Driven two-mode Jaynes–Cummings model with a Stark term: lowest level of a sector

A doublet (σz = ±1, σ₊ = σ₋† = |↑⟩⟨↓|) couples to untruncated oscillators a and b. In units of a's quantum,
H = a†a + b†b + σz − 0.25σz a†a + 0.4(abσ₊ + a†b†σ₋) + 0.5(σ₊ + σ₋).
Enclose the lowest energy E among the states that H connects to |0,0,↓⟩ (no quanta in a, none in b).

Bounds are rounded outwards (lower ones down, upper ones up). Gaps, misses and percentage errors come from the printed numbers.

abσ₊ annihilates |0,0,↓⟩, and σ₊ and a†b†σ₋ alternately generate |0,0,↓⟩, |0,0,↑⟩, |1,1,↓⟩, |1,1,↑⟩, |2,2,↓⟩, …. In this chain d(n) = ⟨n|H|n⟩ and β(n) = ⟨n−1|H|n⟩², counting sites from 0.
|j,j,↓⟩: d(2j) = j + j − 1 + 0.25j = 2.25j − 1, β(2j) = 0.16j².
|j,j,↑⟩: d(2j+1) = j + j + 1 − 0.25j = 1.75j + 1, β(2j+1) = 0.25.
Thus d = −1, 1, 1.25, 2.75, 3.5, 4.5, 5.75, 6.25, … and β = 0, 0.25, 0.16, 0.25, 0.64, 0.25, 1.44, 0.25, ….

For any weight q > 0, a link can lower the energy by at most qψ(n)² + (β/q)ψ(n−1)², by a completed square. So H ≥ diag R, with R(n) = d(n) − q(n) − β(n+1)/q(n+1) and q(0) = 0. The weights q(2j) = 2j and q(2j+1) = 2 give
R(2j) = 2.25j − 1 − 2j − 0.125 = 0.25j − 1.125,
R(2j+1) = 1.75j + 1 − 2 − 0.08(j+1) = 1.67j − 1.08.
So R = −1.125, −1.08, −0.875, 0.59, −0.625, … and E ≥ R(0) = −1.125.

Now keep sites 0 to 3 exact. Beyond site 3, R(n) ≥ R(4) = −0.625 ≥ x = −1.122, so there the pivots of H − x, eliminated inwards by p(n) = d(n) − x − β(n+1)/p(n+1), are at least q(n). From q(4) = 4, rounding down:
p(3): 3.872 − 0.64/4 → 3.712
p(2): 2.372 − 0.25/3.712 → 2.3046
p(1): 2.122 − 0.16/2.3046 → 2.0525
p(0): 0.122 − 0.25/2.0525 → 0.0001
All are positive, so E ≥ −1.122. The state ψ = (200, −49, 8, −1) has Σψ² = 42466 and Σdψ² = −40000 + 2401 + 80 + 2.75 = −37516.25, and the links subtract 2(9800√0.25 + 392√0.16 + 8√0.25) ≥ 10121.6, so ⟨H⟩ ≤ (−37516.25 − 10121.6)/42466 ≤ −1.1217.

The coupling lowers the level by S = d(0) − E ≈ 0.122. Each row is a separate certificate, whose pivots keep more digits than the worked ones.
last site kept | lower (pivots) | upper (chain cut there) | gap/S | time
1 | −1.1225 | −1.1180 | 0.037 | 3 ms
2 | −1.12191 | −1.12169 | 0.0018 | 3 ms
3 | −1.1218099 | −1.1218051 | 3.9e-5 | 3 ms
4 | −1.12180932 | −1.12180919 | 1.1e-6 | 2 ms
5 | −1.1218092379 | −1.1218092360 | 1.6e-8 | 2 ms

The bound −1.125 misses by 2.6% of S, of which 93.7% is ⟨R⟩ − R(0) and 6.3% the dropped squares. Uncertified, ⟨a†a⟩ ≈ 0.00172, ⟨b†b⟩ ≈ 0.00172 and ⟨σz⟩ ≈ −0.888.

Second-order perturbation theory about site 0 gives −1 − 0.25/2 ≈ −1.12500, which is too low by 2.6% of S. Fourth order adds (0.25/2²)(0.25/2 − 0.16/2.25) ≈ 0.00337, and the sum, −1.12163, is too high by 0.15% of S.

With the couplings scaled by λ, new round weights, and the miss and S taken from each row's upper bound:
λ | bound from the least R | E | its miss/S
0.25 | −1.01250 | [−1.00780, −1.00779] | 60%
0.5 | −1.031250 | [−1.031043, −1.031042] | 0.67%
1.5 | −1.375 | [−1.267, −1.266] | 41%
2 | −1.5000 | [−1.4560, −1.4559] | 9.7%
3 | −2.125 | [−1.945, −1.944] | 19%